Quenched free energy of a disordered copolymer at an interface

A directed polymer runs through four layers, and at each step stays, with weight x, or moves to an adjacent one. The new monomer gains the weight u in the first two layers or v in the last two. Steps are independently of type A with (u, v) = (1, 4), B with (u, v) = (4, 1) or C with (u, v) = (1, 1), with probabilities 1/2, 1/4 and 1/4, and x = 2 throughout. Bound γ = lim ⟨ln Z⟩/N = −βf per step.

Bounds are rounded outwards (lower ones down, upper ones up), as are the least and greatest ratios below. Gaps come from the printed numbers.

The state is the layer. From the old state (row) to the new (column), the transfer matrices are A = [2 1 0 0; 1 2 4 0; 0 1 8 4; 0 0 4 8], B = [8 4 0 0; 4 8 1 0; 0 4 2 1; 0 0 1 2] and C = [2 1 0 0; 1 2 1 0; 0 1 2 1; 0 0 1 2].

By Jensen, averaging Z itself bounds γ from above: (1/2)A + (1/4)B + (1/4)C = [14 7 0 0; 7 14 10 0; 0 7 20 10; 0 0 10 20]/4 has the characteristic polynomial 64λ⁴ − 1088λ³ + 5988λ² − 11900λ + 6125 and top eigenvalue 8.1143, so γ ≤ 2.0937. Multiplying each type's matrix by some c > 0 only adds ⟨ln c⟩ to γ, but can improve this annealed bound (Morita). Annealing shifts the types' frequencies to 0.716, 0.177 and 0.107, and c = (2, 3, 6) counters that. It gives [44 22 0 0; 22 44 25 0; 0 22 50 25; 0 0 25 50]/4, with eigenvalue 21.4342, and subtracting (1/2) ln 2 + (1/4) ln 3 + (1/4) ln 6 leaves γ ≤ 1.9959. Such weights on runs of 2 and 3 steps give 1.9869 and 1.9846. From below, ln Z is convex in the entries' logarithms, so each entry may be replaced by its geometric mean: [2.8284 1.4142 0 0; 1.4142 2.8284 2 0; 0 1.4142 4 2; 0 0 2 4] has eigenvalue 6.5023, and γ ≥ 1.8721.

End the product of matrices with the column e = (1, 1, 4, 1), which doesn't change γ. A step M after the k steps W multiplies Z by a weighted mean of the ratios of WMe's components to We's, whatever came earlier. So the mean logarithms of the least and greatest ratio bound γ.
k = 0: Ae = (3, 19, 37, 24): 3 to 24; Be = (12, 16, 13, 6): 13/4 to 16; Ce = (3, 7, 10, 6): 5/2 to 7. So (1/2) ln 3 + (1/4) ln(13/4) + (1/4) ln(5/2) ≤ γ ≤ (1/2) ln 24 + (1/4) ln 16 + (1/4) ln 7, or 1.073 ≤ γ ≤ 2.769.
k = 1: AAe = (25, 189, 411, 340): 25/3 to 85/6; ABe = (40, 96, 144, 100): 144/37 to 40/3; ACe = (13, 57, 111, 88): 3 to 13/3; BAe = (100, 201, 174, 85): 25/3 to 85/6; BBe = (160, 189, 96, 25): 25/6 to 40/3; BCe = (52, 78, 54, 22): 11/3 to 39/8; CAe = (25, 78, 117, 85): 25/3 to 85/6; CBe = (40, 57, 48, 25): 25/6 to 40/3; CCe = (13, 27, 33, 22): 33/10 to 13/3. So 1.701 ≤ γ ≤ 2.347.
k = 2: AAAe = (239, 2047, 4837, 4364): 239/25 to 1091/85; AABe = (176, 808, 1648, 1376): 4.009 to 176/25; AACe = (83, 571, 1297, 1148): 571/189 to 287/85; ABAe = (401, 1198, 1933, 1376): 401/40 to 344/25; ABBe = (509, 922, 1057, 584): 146/25 to 509/40; ABCe = (182, 424, 598, 392): 98/25 to 91/20; ACAe = (128, 649, 1354, 1148): 128/13 to 287/22; ACBe = (137, 346, 541, 392): 49/11 to 137/13; ACCe = (53, 199, 379, 308): 379/111 to 53/13; BAAe = (956, 2023, 1918, 1091): 239/25 to 1091/85; BABe = (704, 1072, 772, 344): 344/85 to 176/25; BACe = (332, 619, 538, 287): 619/201 to 287/85; BBAe = (1604, 2182, 1237, 344): 401/40 to 344/25; BBBe = (2036, 2248, 973, 146): 146/25 to 509/40; BBCe = (728, 886, 442, 98): 98/25 to 886/189; BCAe = (512, 841, 631, 287): 128/13 to 287/22; BCBe = (548, 664, 349, 98): 49/11 to 137/13; BCCe = (212, 301, 196, 77): 7/2 to 53/13; CAAe = (239, 814, 1351, 1091): 239/25 to 1091/85; CABe = (176, 376, 484, 344): 344/85 to 176/25; CACe = (83, 238, 367, 287): 119/39 to 287/85; CBAe = (401, 676, 634, 344): 401/40 to 344/25; CBBe = (509, 634, 406, 146): 146/25 to 509/40; CBCe = (182, 262, 208, 98): 98/25 to 262/57; CCAe = (128, 298, 397, 287): 128/13 to 287/22; CCBe = (137, 202, 178, 98): 49/11 to 137/13; CCCe = (53, 100, 115, 77): 115/33 to 53/13. The unrounded ratios give 1.818 ≤ γ ≤ 2.173.

Gaps are relative to the plain annealed bound's excess over the last row's midpoint, 0.110.
k | sequences | γ ≥ | γ ≤ | gap | time
2 | 27 | 1.818 | 2.173 | 323% | <0.01 s
3 | 81 | 1.883 | 2.091 | 189% | <0.01 s
4 | 243 | 1.923 | 2.046 | 112% | <0.01 s
5 | 729 | 1.947 | 2.020 | 66% | <0.01 s
6 | 2,187 | 1.962 | 2.005 | 39% | 0.01 s
7 | 6,561 | 1.970 | 1.997 | 25% | 0.04 s
8 | 19,683 | 1.975 | 1.991 | 15% | 0.1 s
10 | 177,147 | 1.9807 | 1.9860 | 4.8% | 0.9 s

The periodic chain ABCA = [165 180 360 80; 234 324 944 384; 201 356 1416 816; 80 180 960 720] grows at 1.9325 per step, below γ. Long pure stretches, with eigenvalues 12.2028, 12.2028 and (5 + √5)/2, give 2.1977, above γ.